Which rows of the Q and G conditions a lower bound can do without

Example 1: the hydroperoxide ion, in 6-31G**

The hydroperoxide ion (HO₂⁻, SMILES O[O-], with its heavy atoms numbered from the left). Its nuclei are fixed at these points, in Å:
O1 0.119 0.667 0
O2 −0.018 −0.783 0
H −0.807 0.93 0
We keep 14 electrons in 31 localized RHF/6-31G** orbitals, and freeze 4 core electrons. Filled in Hartree–Fock: 1 = sp(O1), 2 = pz(O1), 3 = σ(O1–O2), 4 = σ(O1–H), 5 = s(O2), 6 = p(O2), 7 = pz(O2). Empty: 8 = σ*(O1–O2), 9 = σ*(O1–H). Outer (empty, and beyond the valence shells): 10–18 = s, px, py, pz, dxy, dyz, dz², dxz, dx²−y² on O1; 19–27 = s, px, py, pz, dxy, dyz, dz², dxz, dx²−y² on O2; 28–31 = s, px, py, pz on H.

H is the Hamiltonian in these orbitals, defined by its integrals rounded to doubles, and E₀ is its lowest singlet energy, in this finite basis and not the continuum. Energies are in millihartree, measured from the Hartree–Fock energy, rounded to −150.12875 hartree. Hartree–Fock means the solution that our iterations reach, which need not be the lowest. Bounds are proved, rounding errors included, and other numbers are only computed. The bounds are rounded outwards, and the windows between them come from the printed numbers, as do percentages. A solve can stop short of its optimum, usually by under 0.1 millihartree, so two solves of the same program can differ slightly.

A lower bound L comes from a semidefinite program that writes H − L as a sum of squares, plus terms that vanish at this electron number and spin. The P, Q and G conditions supply the squares O†O in which O is a sum of terms a_p a_q (P), of terms a†_p a†_q (Q), or of terms a†_p a_q and a constant (G). The T2′ condition supplies (C + u)†(C + u) + (C + v)(C + v)†, whose three-body parts cancel. Here C is a sum of cubic terms a†_p a_q a_r, and u and v are sums of single annihilators. We use the doublet part of T2′, in which C has spin ½ and is a sum of terms E_pq a_r, where E_pq = a†_p↑ a_q↑ + a†_p↓ a_q↓. The dual program minimizes the energy over one- and two-electron density matrices that give the vanishing terms a zero mean and no allowed square a negative one. No real state need have these relaxed density matrices. A square's mean is a quadratic form in its coefficients, so each condition says that this form's matrix has no negative eigenvalue. To write it, we normal-order the terms with respect to Hartree–Fock, and count distinct products of spin-orbital operators as orthonormal.

An upper bound comes from a trial state, for which we try two or more choices of orbitals and starting point, suggested by a rough solve with T2′, and keep the most promising. Apart from the bound, we compute the state's second-order perturbation correction, from a random sample of its terms if there are too many to sum.

A selected-CI trial state of about 2 million determinants in localized orbitals gives E₀ ≤ −382.8, and second-order perturbation theory would lower its energy by 2.0. P, Q and G give E₀ ≥ −485.6, so the window between the bounds is 102.8 wide.

We also impose T2′ on the 729 index triples pqr with no outer index, and keep it throughout this search. Then E₀ ≥ −483.9, a window of 101.1.

Each of P, Q and G splits into blocks by the spin of O, with a row for each of its orthonormal two-operator terms. The table describes an optimal certificate, apart from its T2′ squares. A block's weight is the sum of its squared coefficients, its rank counts the orthogonal squares that weigh over 1 millihartree, and its slack is the mean of its squares in the trial state. A spin multiplet of squares counts once in the rank, and in full in the weight. With T2′, the ranks can depend on how many squares our solver starts with, and need not be what the optimum requires.
block | rows | rank | weight | slack
singlet P | 496 | 294 | 37000 | 15.9
triplet P | 465 | 226 | 86000 | 15.8
singlet Q | 496 | 15 | 2400 | 5.9
triplet Q | 465 | 2 | 240 | 0.8
singlet G | 961 | 167 | 59000 | 41.2
triplet G | 961 | 106 | 31000 | 15.9

We now remove rows from Q and G, to make the program smaller. We sort the orbitals into classes: d = 14–18, 23–27 (outer d or f); f = 1–7 (filled); e = 8, 9 (empty valence); o = 10–13, 19–22, 28–31 (other outer). The rows d†o of G are the terms a†_p a_q with p in d and q in o, the rows d†o† of Q are the terms a†_p a†_q, and ∗ is any orbital. Each round tries several removals, solves each roughly to find its loss, and keeps the one that loses least per row. We then solve that one accurately, so its bound can differ a little from what the loss suggests. Before solving, we find the rows' weight in the present certificate, and their deletion cost: the mean that the squares would have at the relaxed density matrices, where they now vanish, if we just deleted those terms.

A round's candidates are all such sets of rows, each within one block, that hold over 3.5% of the rows left in Q and G, counting as one any that would remove the same pairs of orbitals from the same block. If we have more than eight to choose from, we try the four with the lowest value of (deletion cost + 0.01 × weight + 0.3)/rows^1.5, and four others at random. We leave out of the tables any whose solve doesn't converge. We stop after 11 rounds, or sooner if our losses reach half the window of P, Q and G, or if a round has fewer than four removals to compare.

Round 1, with 2883 rows of Q and G. We try 8 of the 30 candidates.
removal | rows | weight | deletion cost
(a) o†∗† from singlet Q | 306 | 24 | 11.0
(b) d†o† from triplet Q | 120 | 0.0 | 0.01
(c) d†∗† from triplet Q | 255 | 7.3 | 0.17
(d) o†∗† from triplet Q | 294 | 7.3 | 0.23
(e) ∗†∗† from triplet Q | 465 | 240 | 0.00
(f) f†∗ from singlet G | 217 | 43000 | 399
(g) ∗†f from singlet G | 217 | 3800 | 395
(h) ∗†o from triplet G | 372 | 14000 | 27.0
Losses (here and below, from the unrounded bounds), smallest first: (b) 0.00, (c) 0.13, (d) 0.13, (e) 0.30, (a) 7.8, (h) 30.9, (g) 2360, (f) 2840.
We remove (b), which leaves E₀ ≥ −484.0, a window of 101.2.

Round 2, with 2763 rows of Q and G. We try 8 of the 31 candidates.
removal | rows | weight | deletion cost
(a) d†o† from singlet Q | 120 | 1.1 | 1.1
(b) d†∗† from singlet Q | 265 | 30 | 12.7
(c) d†∗† from triplet Q | 135 | 7.1 | 0.16
(d) o†∗† from triplet Q | 174 | 7.2 | 0.22
(e) ∗†∗† from triplet Q | 345 | 230 | 0.00
(f) f†∗ from singlet G | 217 | 43000 | 399
(g) ∗†d from singlet G | 310 | 27000 | 117
(h) d†∗ from triplet G | 310 | 2300 | 12.0
Losses, smallest first: (d) 0.12, (c) 0.12, (e) 0.30, (a) 1.3, (b) 7.4, (h) 18.6, (g) 797, (f) 2850.
We remove (d), which leaves E₀ ≥ −484.1, a window of 101.3.

Round 3, with 2589 rows of Q and G. We try 8 of the 30 candidates.
removal | rows | weight | deletion cost
(a) d†o† from singlet Q | 120 | 1.1 | 1.1
(b) o†∗† from singlet Q | 306 | 24 | 11.0
(c) d†∗† from triplet Q | 135 | 0.1 | 0.06
(d) f†∗† from triplet Q | 105 | 97 | 0.06
(e) ∗†∗† from triplet Q | 171 | 97 | 0.00
(f) ∗†o from singlet G | 372 | 25000 | 160
(g) d†∗ from triplet G | 310 | 2300 | 12.0
(h) f†∗ from triplet G | 217 | 24000 | 47.9
Losses, smallest first: (c) 0.06, (d) 0.18, (e) 0.18, (a) 1.3, (b) 7.8, (g) 18.5, (h) 45.1, (f) 2380.
We remove (c), which leaves E₀ ≥ −484.2, a window of 101.4.

Round 4, with 2454 rows of Q and G. We try 8 of the 27 candidates.
removal | rows | weight | deletion cost
(a) d†o† from singlet Q | 120 | 1.1 | 1.1
(b) d†∗† from singlet Q | 265 | 30 | 12.7
(c) o†∗† from singlet Q | 306 | 24 | 11.0
(d) ∗†∗† from singlet Q | 496 | 2400 | 0.00
(e) d†∗ from singlet G | 310 | 7200 | 106
(f) f†∗ from singlet G | 217 | 43000 | 400
(g) o†d from singlet G | 120 | 1100 | 3.0
(h) o†d from triplet G | 120 | 560 | 1.6
Losses, smallest first: (h) 1.0, (a) 1.3, (g) 4.5, (b) 7.3, (c) 7.8, (d) 9.9, (e) 680, (f) 2950.
We remove (h), which leaves E₀ ≥ −485.2, a window of 102.4.

Round 5, with 2334 rows of Q and G. We try 8 of the 31 candidates.
removal | rows | weight | deletion cost
(a) d†o† from singlet Q | 120 | 1.1 | 1.1
(b) f†o† from singlet Q | 84 | 14 | 0.32
(c) o†∗† from singlet Q | 306 | 25 | 11.3
(d) ∗†∗† from singlet Q | 496 | 2500 | 0.00
(e) d†∗ from singlet G | 310 | 7100 | 106
(f) f†o from singlet G | 84 | 18000 | 129
(g) o†f from singlet G | 84 | 140 | 137
(h) d†o from triplet G | 120 | 410 | 0.72
Losses, smallest first: (h) 0.62, (b) 0.88, (a) 1.4, (c) 8.0, (d) 10.2, (e) 691, (g) 795, (f) 1010.
We remove (h), which leaves E₀ ≥ −485.8, a window of 103.0.

Round 6, with 2214 rows of Q and G. We try 8 of the 31 candidates.
removal | rows | weight | deletion cost
(a) d†o† from singlet Q | 120 | 1.1 | 1.1
(b) f†o† from singlet Q | 84 | 14 | 0.33
(c) o†∗† from singlet Q | 306 | 25 | 11.3
(d) ∗†∗† from singlet Q | 496 | 2500 | 0.00
(e) f†∗ from singlet G | 217 | 44000 | 402
(f) o†f from singlet G | 84 | 140 | 138
(g) ∗†o from singlet G | 372 | 26000 | 161
(h) ∗†o from triplet G | 252 | 13000 | 26.1
Losses, smallest first: (b) 0.91, (a) 1.4, (c) 8.1, (d) 10.3, (h) 30.0, (f) 796, (g) 2410, (e) 2990.
We remove (b), which leaves E₀ ≥ −486.7, a window of 103.9.

Round 7, with 2130 rows of Q and G. We try 8 of the 30 candidates.
removal | rows | weight | deletion cost
(a) d†o† from singlet Q | 120 | 1.1 | 1.1
(b) d†∗† from singlet Q | 265 | 27 | 12.5
(c) o†∗† from singlet Q | 222 | 11 | 10.4
(d) ∗†∗† from singlet Q | 412 | 2300 | 0.00
(e) ∗†d from singlet G | 310 | 28000 | 118
(f) ∗†f from singlet G | 217 | 3900 | 398
(g) o†o from triplet G | 144 | 1100 | 1.9
(h) ∗†∗ from triplet G | 721 | 29000 | 0.00
Losses, smallest first: (a) 1.3, (g) 2.8, (b) 7.1, (c) 7.2, (d) 9.3, (h) 54.0, (e) 828, (f) 2730.
We remove (a), which leaves E₀ ≥ −488.0, a window of 105.2.

Round 8, with 2010 rows of Q and G. We try 8 of the 29 candidates.
removal | rows | weight | deletion cost
(a) d†∗† from singlet Q | 145 | 24 | 10.1
(b) o†∗† from singlet Q | 102 | 8.2 | 8.0
(c) ∗†∗† from singlet Q | 292 | 1900 | 0.00
(d) d†o from singlet G | 120 | 1300 | 3.4
(e) ∗†∗ from singlet G | 961 | 60000 | 1.0
(f) d†d from triplet G | 100 | 1200 | 1.5
(g) d†∗ from triplet G | 190 | 1300 | 12.5
(h) o†o from triplet G | 144 | 1200 | 1.9
Losses, smallest first: (f) 2.7, (h) 2.9, (a) 5.8, (b) 5.9, (d) 6.0, (c) 8.1, (g) 18.6, (e) 4180.
We remove (h), which leaves E₀ ≥ −490.9, a window of 108.1.

Round 9, with 1866 rows of Q and G. We try 8 of the 33 candidates.
removal | rows | weight | deletion cost
(a) d†f† from singlet Q | 70 | 16 | 0.48
(b) d†∗† from singlet Q | 145 | 25 | 10.1
(c) o†∗† from singlet Q | 102 | 8.3 | 8.2
(d) ∗†∗† from singlet Q | 292 | 1900 | 0.00
(e) d†∗ from singlet G | 310 | 6700 | 108
(f) f†∗ from singlet G | 217 | 44000 | 404
(g) o†o from singlet G | 144 | 3700 | 23.5
(h) f†d from triplet G | 70 | 12000 | 18.7
Losses, smallest first: (a) 0.61, (b) 5.5, (c) 5.8, (d) 7.8, (h) 24.1, (e) 704, (g) 2240, (f) 3580.
We remove (a), which leaves E₀ ≥ −491.5, a window of 108.7.

Round 10, with 1796 rows of Q and G. We try 8 of the 31 candidates.
removal | rows | weight | deletion cost
(a) o†o† from singlet Q | 78 | 6.1 | 6.1
(b) o†∗† from singlet Q | 102 | 7.6 | 7.4
(c) ∗†∗† from singlet Q | 222 | 1700 | 0.00
(d) d†d from singlet G | 100 | 5500 | 11.8
(e) d†o from singlet G | 120 | 1100 | 3.0
(f) d†∗ from singlet G | 310 | 6800 | 109
(g) o†d from singlet G | 120 | 970 | 2.9
(h) ∗†f from triplet G | 217 | 660 | 58.8
Losses, smallest first: (g) 4.7, (a) 4.8, (b) 5.3, (e) 6.0, (c) 7.2, (h) 50.5, (d) 116, (f) 733.
We remove (c), which leaves E₀ ≥ −498.7, a window of 115.9.

Round 11, with 1574 rows of Q and G. We try 8 of the 31 candidates.
removal | rows | weight | deletion cost
(a) d†d from singlet G | 100 | 6600 | 13.1
(b) d†o from singlet G | 120 | 1200 | 3.6
(c) e†∗ from singlet G | 62 | 4300 | 135
(d) o†d from singlet G | 120 | 1100 | 3.5
(e) ∗†d from singlet G | 310 | 29000 | 124
(f) ∗†o from singlet G | 372 | 26000 | 167
(g) d†d from triplet G | 100 | 1900 | 1.8
(h) d†∗ from triplet G | 190 | 1900 | 15.3
Losses, smallest first: (g) 4.0, (d) 5.4, (b) 6.4, (h) 23.4, (a) 123, (c) 372, (e) 859, (f) 3790.
We remove (g), which leaves E₀ ≥ −502.7, a window of 119.9.

In all, removing 49% of the rows of Q and G has taken the window from 101.1 to 119.9.

Example 2: hydroxylamine, in cc-pVDZ

The definitions and methods carry over from above, with every symbol now referring to this example.

Hydroxylamine (H₃NO, SMILES NO). Its nuclei are fixed at these points, in Å:
N 0.683 0.149 0
O −0.719 −0.14 0
H3 1.061 −0.322 −0.821
H4 1.061 −0.322 0.821
H5 −1.153 0.723 0
We keep 14 electrons in 41 localized RHF/cc-pVDZ orbitals, and freeze 4 core electrons. Filled in Hartree–Fock: 1 = sp(N), 2 = σ(N–O), 3 = σ(N–H3), 4 = σ(N–H4), 5 = sp(O), 6 = pz(O), 7 = σ(O–H5). Empty: 8 = σ*(N–O), 9 = σ*(N–H3), 10 = σ*(N–H4), 11 = σ*(O–H5). Outer (empty, and beyond the valence shells): 12–20 = s, px, py, pz, dxy, dyz, dz², dxz, dx²−y² on N; 21–29 = s, px, py, pz, dxy, dyz, dz², dxz, dx²−y² on O; 30–33 = s, px, py, pz on H3; 34–37 = s, px, py, pz on H4; 38–41 = s, px, py, pz on H5.

Energies are in millihartree, measured from the Hartree–Fock energy, rounded to −130.99636 hartree.

A selected-CI trial state of about 1 million determinants in localized orbitals gives E₀ ≤ −386.7, and second-order perturbation theory would lower its energy by 8.1. P, Q and G give E₀ ≥ −495.1, so the window between the bounds is 108.4 wide.

The table describes an optimal certificate.
block | rows | rank | weight | slack
singlet P | 861 | 591 | 70000 | 18.1
triplet P | 820 | 490 | 150000 | 16.0
singlet Q | 861 | 18 | 1800 | 4.5
triplet Q | 820 | 2 | 110 | 0.4
singlet G | 1681 | 238 | 83000 | 50.3
triplet G | 1681 | 150 | 44000 | 19.0

We now remove rows from Q and G, to make the program smaller. We sort the orbitals into classes: c = 2, 8 (most correlated, with an occupation in the trial state more than 0.04 from Hartree–Fock's); f = 1, 3–7 (other filled); e = 9–41 (other empty). The rows c†e of G are the terms a†_p a_q with p in c and q in e, the rows c†e† of Q are the terms a†_p a†_q, and ∗ is any orbital.

With P, Q and G alone, we pass over any candidate that has 30% or more of the weight that Q and G began with.

Round 1, with 5043 rows of Q and G. We try 8 of the 26 candidates.
removal | rows | weight | deletion cost
(a) f†∗† from singlet Q | 231 | 1500 | 21.9
(b) e†∗† from singlet Q | 825 | 56 | 22.3
(c) f†e† from triplet Q | 198 | 20 | 0.12
(d) e†e† from triplet Q | 528 | 0.0 | 0.03
(e) e†∗† from triplet Q | 792 | 22 | 0.20
(f) ∗†∗† from triplet Q | 820 | 110 | 0.00
(g) e†∗ from triplet G | 1353 | 8700 | 46.8
(h) ∗†f from triplet G | 246 | 1400 | 49.1
Losses (here and below, from the unrounded bounds), smallest first: (c) 0.03, (d) 0.04, (e) 0.07, (f) 0.12, (b) 8.4, (a) 9.4, (h) 53.0, (g) 58.1.
We remove (d), which leaves E₀ ≥ −495.1, a window of 108.4.

Round 2, with 4515 rows of Q and G. We try 8 of the 25 candidates.
removal | rows | weight | deletion cost
(a) e†∗† from singlet Q | 825 | 56 | 22.3
(b) ∗†∗† from singlet Q | 861 | 1800 | 0.00
(c) f†e† from triplet Q | 198 | 19 | 0.12
(d) f†∗† from triplet Q | 225 | 42 | 0.15
(e) e†∗† from triplet Q | 264 | 21 | 0.16
(f) ∗†∗† from triplet Q | 292 | 100 | 0.00
(g) e†f from singlet G | 198 | 240 | 235
(h) e†∗ from singlet G | 1353 | 23000 | 336
Losses, smallest first: (c) 0.04, (e) 0.05, (d) 0.08, (f) 0.08, (a) 8.4, (b) 10.2, (g) 875, (h) 3540.
We remove (e), which leaves E₀ ≥ −495.2, a window of 108.5.

Round 3, with 4251 rows of Q and G. We try 8 of the 21 candidates.
removal | rows | weight | deletion cost
(a) f†e† from singlet Q | 198 | 30 | 0.59
(b) f†∗† from singlet Q | 231 | 1500 | 21.9
(c) e†e† from singlet Q | 561 | 19 | 18.8
(d) e†∗† from singlet Q | 825 | 57 | 22.4
(e) ∗†∗† from singlet Q | 861 | 1800 | 0.00
(f) e†e from singlet G | 1089 | 22000 | 61.3
(g) e†e from triplet G | 1089 | 8700 | 6.8
(h) e†∗ from triplet G | 1353 | 8800 | 46.8
Losses, smallest first: (a) 1.2, (c) 8.0, (d) 8.6, (b) 9.7, (e) 10.6, (g) 13.4, (h) 58.4, (f) 2820.
We remove (a), which leaves E₀ ≥ −496.4, a window of 109.7.

Round 4, with 4053 rows of Q and G. We try 8 of the 19 candidates.
removal | rows | weight | deletion cost
(a) e†e† from singlet Q | 561 | 17 | 17.0
(b) e†∗† from singlet Q | 627 | 24 | 19.5
(c) ∗†∗† from singlet Q | 663 | 1500 | 0.00
(d) e†∗ from singlet G | 1353 | 23000 | 338
(e) f†∗ from triplet G | 246 | 30000 | 48.6
(f) e†f from triplet G | 198 | 39 | 38.0
(g) e†e from triplet G | 1089 | 8900 | 6.9
(h) e†∗ from triplet G | 1353 | 8900 | 48.0
Losses, smallest first: (a) 7.2, (b) 7.4, (c) 9.4, (g) 13.7, (f) 18.4, (h) 61.1, (e) 72.3, (d) 3970.
We remove (b), which leaves E₀ ≥ −503.8, a window of 117.1.

Round 5, with 3426 rows of Q and G. We try 8 of the 16 candidates.
removal | rows | weight | deletion cost
(a) e†e from singlet G | 1089 | 25000 | 71.7
(b) e†∗ from singlet G | 1353 | 26000 | 349
(c) f†e from triplet G | 198 | 30000 | 49.1
(d) f†∗ from triplet G | 246 | 31000 | 57.6
(e) e†f from triplet G | 198 | 48 | 46.4
(f) e†e from triplet G | 1089 | 9400 | 7.1
(g) e†∗ from triplet G | 1353 | 9500 | 57.4
(h) ∗†f from triplet G | 246 | 1000 | 59.3
Losses, smallest first: (f) 15.2, (e) 25.3, (c) 35.1, (h) 61.6, (d) 77.2, (g) 83.6, (a) 2990, (b) 4040.
We remove (f), which leaves E₀ ≥ −519.0, a window of 132.3.

Round 6, with 2337 rows of Q and G. We try 8 of the 19 candidates.
removal | rows | weight | deletion cost
(a) e†f from singlet G | 198 | 250 | 249
(b) e†e from singlet G | 1089 | 21000 | 59.0
(c) e†∗ from singlet G | 1353 | 21000 | 349
(d) ∗†c from singlet G | 82 | 2300 | 74.2
(e) f†e from triplet G | 198 | 35000 | 66.9
(f) e†f from triplet G | 198 | 65 | 63.4
(g) e†∗ from triplet G | 264 | 95 | 69.8
(h) ∗†f from triplet G | 246 | 950 | 74.0
Losses, smallest first: (f) 62.5, (g) 68.3, (h) 78.3, (e) 79.2, (d) 818, (a) 930, (b) 4380, (c) 6070.
We remove (g), which leaves E₀ ≥ −587.3, a window of 200.6.

In all, removing 59% of the rows of Q and G has taken the window from 108.4 to 200.6.

Example 3: borinic acid with its B–O bond stretched to 2.25 Å, in 6-31G

The definitions and methods carry over from above, with every symbol now referring to this example.

Borinic acid (BH₃O, SMILES BO), with its B–O bond stretched from 1.33 to 2.25 Å. Its nuclei are fixed at these points, in Å:
B 0.093 −1.219 0
O −0.168 1.016 0
H3 −0.895 −1.849 0
H4 1.154 −1.738 0
H5 0.621 1.558 0
We keep 12 electrons in 22 localized RHF/6-31G orbitals, and freeze 4 core electrons. Filled in Hartree–Fock: 1 = σ(B–O), 2 = σ(B–H3), 3 = σ(B–H4), 4 = sp(O), 5 = pz(O), 6 = σ(O–H5). Empty: 7 = pz(B), 8 = σ*(B–O), 9 = σ*(B–H3), 10 = σ*(B–H4), 11 = σ*(O–H5). Outer (empty, and beyond the valence shells): 12–15 = s, px, py, pz on B; 16–19 = s, px, py, pz on O; 20 = s on H3; 21 = s on H4; 22 = s on H5.

Energies are in millihartree, measured from the Hartree–Fock energy, rounded to −101.10673 hartree.

A selected-CI trial state of about 1 million determinants in natural orbitals gives E₀ ≤ −223.3, and second-order perturbation theory would lower its energy by 0.41. P, Q and G give E₀ ≥ −269.8, so the window between the bounds is 46.5 wide.

The table describes an optimal certificate.
block | rows | rank | weight | slack
singlet P | 253 | 131 | 13000 | 4.6
triplet P | 231 | 102 | 23000 | 5.5
singlet Q | 253 | 13 | 1600 | 3.9
triplet Q | 231 | 2 | 130 | 0.3
singlet G | 484 | 96 | 21000 | 23.5
triplet G | 484 | 61 | 11000 | 8.7

We now remove rows from Q and G, to make the program smaller. We sort the orbitals into classes: c = 1, 8 (most correlated, with an occupation in the trial state more than 0.1 from Hartree–Fock's); f = 2–6 (other filled); e = 7, 9–11 (other empty valence); o = 12–22 (outer). The rows c†o of G are the terms a†_p a_q with p in c and q in o, the rows c†o† of Q are the terms a†_p a†_q, and ∗ is any orbital.

With P, Q and G alone, we pass over any candidate that has 30% or more of the weight that Q and G began with.

Round 1, with 1452 rows of Q and G. We try 8 of the 32 candidates.
removal | rows | weight | deletion cost
(a) o†∗† from singlet Q | 187 | 23 | 8.1
(b) f†o† from triplet Q | 55 | 4.0 | 0.07
(c) o†o† from triplet Q | 55 | 0.0 | 0.03
(d) o†∗† from triplet Q | 176 | 5.4 | 0.14
(e) ∗†∗† from triplet Q | 231 | 130 | 0.00
(f) ∗†e from singlet G | 88 | 3700 | 68.2
(g) e†∗ from triplet G | 88 | 1600 | 20.3
(h) o†∗ from triplet G | 242 | 1200 | 13.0
Losses (here and below, from the unrounded bounds), smallest first: (b) 0.01, (c) 0.03, (d) 0.08, (e) 0.26, (a) 7.2, (h) 14.4, (g) 15.1, (f) 903.
We remove (b), which leaves E₀ ≥ −269.8, a window of 46.5.

Round 2, with 1397 rows of Q and G. We try 8 of the 30 candidates.
removal | rows | weight | deletion cost
(a) ∗†∗† from singlet Q | 253 | 1600 | 0.00
(b) e†∗† from triplet Q | 78 | 1.1 | 0.32
(c) o†o† from triplet Q | 55 | 0.0 | 0.03
(d) o†∗† from triplet Q | 121 | 0.1 | 0.07
(e) ∗†∗† from triplet Q | 176 | 86 | 0.00
(f) f†o from singlet G | 55 | 8100 | 47.4
(g) o†∗ from triplet G | 242 | 1200 | 13.0
(h) ∗†o from triplet G | 242 | 7800 | 15.4
Losses, smallest first: (c) 0.03, (d) 0.06, (b) 0.18, (e) 0.25, (g) 14.5, (h) 19.6, (a) 19.7, (f) 374.
We remove (d), which leaves E₀ ≥ −269.8, a window of 46.5.

Round 3, with 1276 rows of Q and G. We try 8 of the 27 candidates.
removal | rows | weight | deletion cost
(a) f†o† from singlet Q | 55 | 13 | 0.40
(b) f†∗† from singlet Q | 100 | 1500 | 18.5
(c) o†∗† from singlet Q | 187 | 23 | 8.1
(d) ∗†∗† from singlet Q | 253 | 1600 | 0.00
(e) ∗†∗† from triplet Q | 55 | 73 | 0.00
(f) o†f from singlet G | 55 | 58 | 56.4
(g) o†o from singlet G | 121 | 2200 | 12.0
(h) ∗†e from singlet G | 88 | 3700 | 68.4
Losses, smallest first: (e) 0.19, (a) 0.74, (c) 7.2, (b) 18.5, (d) 19.7, (f) 222, (g) 747, (h) 942.
We remove (e), which leaves E₀ ≥ −270.0, a window of 46.7.

Round 4, with 1221 rows of Q and G. We try 8 of the 36 candidates.
removal | rows | weight | deletion cost
(a) f†o† from singlet Q | 55 | 14 | 0.40
(b) e†o† from singlet Q | 44 | 1.2 | 1.2
(c) o†∗† from singlet Q | 187 | 24 | 7.9
(d) ∗†∗† from singlet Q | 253 | 1600 | 0.00
(e) c†∗ from singlet G | 44 | 3300 | 52.1
(f) e†o from singlet G | 44 | 1400 | 4.5
(g) c†∗ from triplet G | 44 | 1400 | 6.5
(h) o†∗ from triplet G | 242 | 1200 | 13.3
Losses, smallest first: (a) 0.74, (b) 1.6, (c) 7.0, (g) 10.0, (f) 13.4, (h) 14.7, (d) 19.7, (e) 1270.
We remove (a), which leaves E₀ ≥ −270.8, a window of 47.5.

Round 5, with 1166 rows of Q and G. We try 8 of the 35 candidates.
removal | rows | weight | deletion cost
(a) e†o† from singlet Q | 44 | 1.3 | 1.3
(b) o†∗† from singlet Q | 132 | 9.6 | 7.0
(c) ∗†∗† from singlet Q | 198 | 1500 | 0.00
(d) f†o from singlet G | 55 | 8200 | 47.8
(e) c†∗ from triplet G | 44 | 1400 | 6.5
(f) f†o from triplet G | 55 | 4600 | 10.0
(g) o†f from triplet G | 55 | 10 | 9.9
(h) o†∗ from triplet G | 242 | 1200 | 13.7
Losses, smallest first: (a) 1.9, (g) 5.2, (b) 6.3, (f) 7.0, (e) 10.3, (h) 15.3, (c) 19.0, (d) 379.
We remove (a), which leaves E₀ ≥ −272.6, a window of 49.3.

Round 6, with 1122 rows of Q and G. We try 8 of the 33 candidates.
removal | rows | weight | deletion cost
(a) o†o† from singlet Q | 66 | 3.3 | 3.2
(b) o†∗† from singlet Q | 88 | 6.6 | 4.3
(c) ∗†∗† from singlet Q | 154 | 1100 | 0.00
(d) c†∗ from singlet G | 44 | 3400 | 53.3
(e) c†∗ from triplet G | 44 | 1400 | 6.5
(f) e†o from triplet G | 44 | 1300 | 2.4
(g) o†∗ from triplet G | 242 | 1200 | 14.9
(h) ∗†f from triplet G | 110 | 830 | 33.8
Losses, smallest first: (f) 1.8, (a) 3.3, (b) 4.4, (e) 10.9, (g) 17.0, (c) 17.1, (h) 26.1, (d) 1290.
We remove (f), which leaves E₀ ≥ −274.5, a window of 51.2.

Round 7, with 1078 rows of Q and G. We try 8 of the 33 candidates.
removal | rows | weight | deletion cost
(a) e†∗† from singlet Q | 38 | 24 | 9.7
(b) o†o† from singlet Q | 66 | 3.3 | 3.3
(c) o†∗† from singlet Q | 88 | 6.5 | 4.4
(d) ∗†∗† from singlet Q | 154 | 1100 | 0.00
(e) o†∗ from singlet G | 242 | 2500 | 90.5
(f) e†∗ from triplet G | 44 | 240 | 21.8
(g) o†e from triplet G | 44 | 19 | 0.37
(h) o†∗ from triplet G | 242 | 850 | 14.5
Losses, smallest first: (g) 0.36, (b) 3.4, (c) 4.5, (a) 7.2, (h) 17.0, (f) 17.6, (d) 17.7, (e) 1620.
We remove (g), which leaves E₀ ≥ −274.8, a window of 51.5.

Round 8, with 1034 rows of Q and G. We try 8 of the 32 candidates.
removal | rows | weight | deletion cost
(a) o†o† from singlet Q | 66 | 3.3 | 3.3
(b) o†∗† from singlet Q | 88 | 6.6 | 4.4
(c) ∗†∗† from singlet Q | 154 | 1100 | 0.00
(d) c†∗ from singlet G | 44 | 3400 | 54.6
(e) o†o from singlet G | 121 | 2300 | 12.5
(f) e†∗ from triplet G | 44 | 220 | 21.9
(g) o†o from triplet G | 121 | 840 | 1.1
(h) ∗†c from triplet G | 44 | 350 | 6.2
Losses, smallest first: (g) 2.0, (a) 3.4, (b) 4.5, (h) 9.2, (f) 17.6, (c) 17.8, (e) 999, (d) 1320.
We remove (g), which leaves E₀ ≥ −276.8, a window of 53.5.

Round 9, with 913 rows of Q and G. We try 8 of the 31 candidates.
removal | rows | weight | deletion cost
(a) o†o† from singlet Q | 66 | 3.4 | 3.3
(b) o†∗† from singlet Q | 88 | 6.7 | 4.5
(c) ∗†∗† from singlet Q | 154 | 1100 | 0.00
(d) e†∗ from singlet G | 88 | 2400 | 91.4
(e) o†e from singlet G | 44 | 120 | 2.8
(f) ∗†c from singlet G | 44 | 1400 | 54.9
(g) c†∗ from triplet G | 44 | 1300 | 6.3
(h) o†f from triplet G | 55 | 13 | 12.5
Losses, smallest first: (a) 3.5, (b) 4.8, (e) 9.1, (g) 11.3, (h) 12.8, (c) 18.5, (f) 1100, (d) 1820.
We remove (a), which leaves E₀ ≥ −280.3, a window of 57.0.

Round 10, with 847 rows of Q and G. We try 8 of the 29 candidates.
removal | rows | weight | deletion cost
(a) c†∗† from singlet Q | 43 | 150 | 2.8
(b) ∗†∗† from singlet Q | 88 | 760 | 0.00
(c) o†f from singlet G | 55 | 62 | 60.1
(d) o†e from singlet G | 44 | 120 | 2.9
(e) o†o from singlet G | 121 | 2200 | 12.5
(f) e†∗ from triplet G | 44 | 260 | 22.9
(g) ∗†f from triplet G | 110 | 770 | 40.5
(h) ∗†e from triplet G | 44 | 2100 | 22.4
Losses, smallest first: (a) 7.8, (d) 9.0, (b) 15.0, (f) 19.1, (h) 20.0, (g) 36.3, (c) 238, (e) 1230.
We remove (b), which leaves E₀ ≥ −295.3, a window of 72.0.

In all, removing 48% of the rows of Q and G has taken the window from 46.5 to 72.0.